18 electrons with spin and two valleys in a two-dimensional parabolic dot

N = 18 electrons with spin and two valleys have H = Σ½(pᵢ² + rᵢ²) + ΣV(rᵢⱼ) on ℝ², in oscillator units, with V = 0.25/r for each of 153 pair distances r. E is the ground-state energy.

Bounds are rounded outwards (lower ones down, upper ones up), and the constants in the tangent and Onsager bounds in the safe direction. Gaps come from the printed numbers.

Filling shells gives 4 × 1 + 8 × 2 + 6 × 3 = 38 for V = 0, of which 37 is internal. Keeping fractions x of the internal kinetic energy and y of the trap leaves 37√(xy).

Tangent: convexity in r² gives 1/r ≥ 3/(2 × 2.35) − r²/(2 × 2.35³). Over 153 pairs that uses 18 × 0.25/2.35³ ≤ 0.34675 of the trap, so E ≥ 1 + 37√0.65325 + 57.375/2.35, at least 55.31.

Pairs: give them 0.15 of the kinetic energy and 0.48 of the trap, as 0.3p²/18 + 0.48r²/36 + 0.25/r each. Its levels are certified to be at least 0.2034 if even and 0.2074 if odd, and the Young diagram [4⁴,2] allows the most even pairs, (153 − 7)/2 = 73. So E ≥ 1 + 37√(0.85 × 0.52) + 73 × 0.2034 + 80 × 0.2074 ≥ 57.03. Giving them everything, as Hall and Post do, yields 53.41.

Onsager: centre a countercharge 18 on the centre of mass, ρ = 0, with surface density ∝ √(3.05² − ρ²). In the plane its potential is at least 13.5π(1 − ρ²/18.605)/3.05, and its self-energy is 97.2π/3.05. Spreading each electron on a sphere of radius 3.05/√54 costs at most √54/3.05. As field energy is positive, ΣV + 0.37371 × ½Σρᵢ² ≥ 0.25 × (150.178 − 43.369) up to rounding, so E ≥ 1 + 37√0.62629 + 26.702, at least 56.98.

From above, average the C(12, 6) determinants of least quanta at internal frequency Ω. By relative quanta q, with 1/r in units of √(πΩ/2):
q | pairs | ⟨1/r⟩ | product
0 | 3789/88 | 1 | 43.057
1 | 1395/22 | 1/2 | 31.705
2 | 1125/44 | 1/2 | 12.784
3 | 405/22 | 3/8 | 6.903
4 | 225/88 | 3/8 | 0.959
The sum is 95.408, so the energy is 1 + 18.5(Ω + 1/Ω) + 29.894√Ω, and Ω = 0.72 gives E ≤ 65.39.

Relative to the shift 65.39 − 38, the gaps are 37% for the tangent, 31% for pairs and 31% for Onsager, so 57.03 ≤ E ≤ 65.39.

For other N:
N | free | tangent point | tangent bound | radius | Onsager | Ω | upper
9 | 14 | 1.95 | 18.77 | 2.7 | 18.38 | 0.76 | 21.70
17 | 35 | 2.3 | 50.60 | 3 | 51.89 | 0.72 | 59.70
19 | 41 | 2.35 | 60.13 | 3.05 | 62.20 | 0.71 | 71.21
36 | 104 | 2.8 | 164.49 | 3.55 | 178.38 | 0.67 | 198.76